Casimir bounds for spins 1/2 and 3/2 on a rectified pentagonal prism

Sites 1, 3, 5, 6, 8, 9, 10, 12, 13, 15 have spin s = 1/2; sites 2, 4, 7, 11, 14 have spin s = 3/2. H = Σ J Sᵢ·Sⱼ over 30 bonds:
J = 4 on 1–3, 1–15, 3–12, 5–6, 5–10, 6–8, 8–9, 9–10, 12–13, 13–15
J = 1 on the path 1–2–…–5, 1–7, 2–5, 2–6, 4–10, 4–12, 6–7, 7–8, 7–15, 8–14, 9–11, 9–14, 10–11, 11–12, 11–13, 13–14, 14–15
Bound E₀, the lowest of its 1,048,576 energies, by splitting H into solvable pieces.

Bounds are rounded outwards (lower ones down, upper ones up). Gaps, the slack and its shares come from the printed numbers.

If H is a sum of pieces, E₀ is at least the sum of their lowest eigenvalues. S(A) sums the spins on the sites A, so S(A)² = Σ s(s+1) + 2Σ Sᵢ·Sⱼ. Two such spins of sizes a and b, coupled to c (written a ⊗ b → c), have S(A)·S(B) = [c(c+1) − a(a+1) − b(b+1)]/2. Images are under the 20 symmetries generated by (2 7)(3 15)(4 14)(5 8)(9 10)(12 13), (1 3)(4 7)(5 6)(8 10)(11 14)(12 15) and (1 5)(3 6)(4 7)(8 12)(9 13)(10 15)(11 14).

Minimizing each bond, E₀ ≥ −20×(1/2)×(3/2 + 1) − 10×4×(1/2)×(1/2 + 1) = −55. That would need S₁·S(2,3,7,15) = −2×1.25 − 2×0.75 = −4, below its minimum −2.5.

A star is a site with some of its neighbours. A linear program shares the couplings among stars:
  S₁·S(2,3,15) ≥ −(1/2)×(5/2 + 1) = −1.75 [20 images]
Pairs in several pieces get their full J: 4×1 = 4 on 1–3 (and pairs equivalent by symmetry). So E₀ ≥ −20×1.75 = −35. Triangles such as S(1,2,3)² gain nothing. Bicliques such as S(1,6)·S(2,7) gain nothing.

S(A)², S(B)² and S(A)·S(B) commute, so mixed pieces are solvable too, bonded or not:
  0.5 S(1,3)·S(2,12,15) + 0.875 S(1,3)² is least at 1 ⊗ 5/2 → 3/2: 0.5×(−3.5) + 0.875×2 = 0 [10 images]
  0.5 S₂·S(1,3) + 0.625 S(1,3)² is least at 3/2 ⊗ 1 → 1/2: 0.5×(−2.5) + 0.625×2 = 0 [10 images]
  −S₁·S₁₂ ≥ −(1/2)×(1/2) = −0.25; likewise S₁·S₁₃, S₃·S₁₃, S₃·S₁₅, S₅·S₈, S₅·S₉, S₆·S₉, S₆·S₁₀, S₈·S₁₀ and S₁₂·S₁₅
Pairs in several pieces get their full J: 2×0.5 = 1 on 1–2; 1.75 + 1.25 + 2×0.5 = 4 on 1–3; 2×0.5 − 1 = 0 on 1–12 (and pairs equivalent by symmetry). Subtract the squares' s(s+1) terms, 30×0.75 = 22.5. So E₀ ≥ −10×0.25 − 22.5 = −25.

Any state's mean energy bounds E₀ from above. A collinear state with 3, 5, 7, 9, 13 down frustrates 1–2, 1–15, 2–6, 4–10, 4–12, 6–8, 8–14, 10–11, 11–12, 14–15 and gives −8×1 − 12×0.75 + 8×0.75 + 2×1 = −9. In a coupled state Sᵢ acts as gᵢS(A) (projection theorem), with g = 1 at first. Joining A to B adds the energy K times the product S(A)·S(B), where K = Σ J gᵢgⱼ over the bonds between them:
  Align S(1,12) to 1: g = 1/2.
  Align S(2,4,7,11) to 6: g = 1/4.
  Align S(6,10) to 1: g = 1/2.
  S₈ with S₉, 1/2 ⊗ 1/2 → 0: product (0 − 0.75 − 0.75)/2 = −0.75, K = 4, energy −3.
  S₁₃ with S₁₅, 1/2 ⊗ 1/2 → 0: product (0 − 0.75 − 0.75)/2 = −0.75, K = 4, energy −3.
  S(1,12) with S₃, 1 ⊗ 1/2 → 1/2: product (0.75 − 2 − 0.75)/2 = −1, K = 2×4×(1/2) = 4, energy −4; g scales by (2 − 1)/0.75 = 4/3 and −1/3.
  S₅ with S(6,10), 1/2 ⊗ 1 → 1/2: product (0.75 − 0.75 − 2)/2 = −1, K = 2×4×(1/2) = 4, energy −4; g scales by (0.75 − 1)/0.75 = −1/3 and 4/3.
  S(1,3,12) with S(2,4,7,11), 1/2 ⊗ 6 → 11/2: product (35.75 − 0.75 − 42)/2 = −3.5, K = 4×1×(1/4)×(2/3) + 2×1×(−1/3)×(1/4) = 0.5, energy −1.75; g scales by (0.75 − 3.5)/35.75 = −1/13 and 14/13.
  S(5,6,10) with S₁₄, 1/2 ⊗ 3/2 → 2: product (6 − 0.75 − 3.75)/2 = 0.75, K = 0, energy 0; g scales by (0.75 + 0.75)/6 = 1/4 and 3/4.
  S(1,2,3,4,7,11,12) with S(5,6,10,14), 11/2 ⊗ 2 → 7/2: product (15.75 − 35.75 − 6)/2 = −13, K = 2×1×(−1/12)×(7/26) + 4×1×(1/6)×(7/26) = 7/52, energy −1.75.
So E₀ ≤ −2×3 − 2×4 − 2×1.75 = −17.5, with S = 7/2 carried by S(1…7,10,11,12,14).

method | certified E₀ | relative gap to −19.767
30 bonds | ≥ −55.000 | 178%
+ 165 stars | ≥ −35.000 | 77%
+ 10 triangles | ≥ −35.000 | 77%
+ 5 bicliques | ≥ −35.000 | 77%
30 pieces as above | ≥ −25.000 | 26%
SDP, ⟨O†O⟩ ≥ 0 for O linear in the spins (10 moments, <0.1 s) | ≥ −34.636 | 75%
SDP, O quadratic (282 moments, 0.4 s) | ≥ −21.651 | 9.5%
collinear | ≤ −9.000 | 54%
coupled | ≤ −17.500 | 11%
matrix-product state (80 multiplets kept, S = 5/2, 5 s) | ≤ −19.767 | 0

Uncertified ⟨Sᵢ·Sⱼ⟩, averaged over images, in the matrix-product state (coupled state in brackets): −0.34 (−0.18) on 1–2, −0.32 (−0.35) on 1–3. The last split's slack, −19.767 + 25 = 5.233, divides among its pieces by how far their means in that state (from unrounded correlations) exceed their minima:
piece | mean | minimum | share with images
−S₁·S₁₂ | −0.056 | −0.25 | 37%
0.5 S₂·S(1,3) + 0.625 S(1,3)² | 0.19 | 0 | 36%
0.5 S(1,3)·S(2,12,15) + 0.875 S(1,3)² | 0.139 | 0 | 27%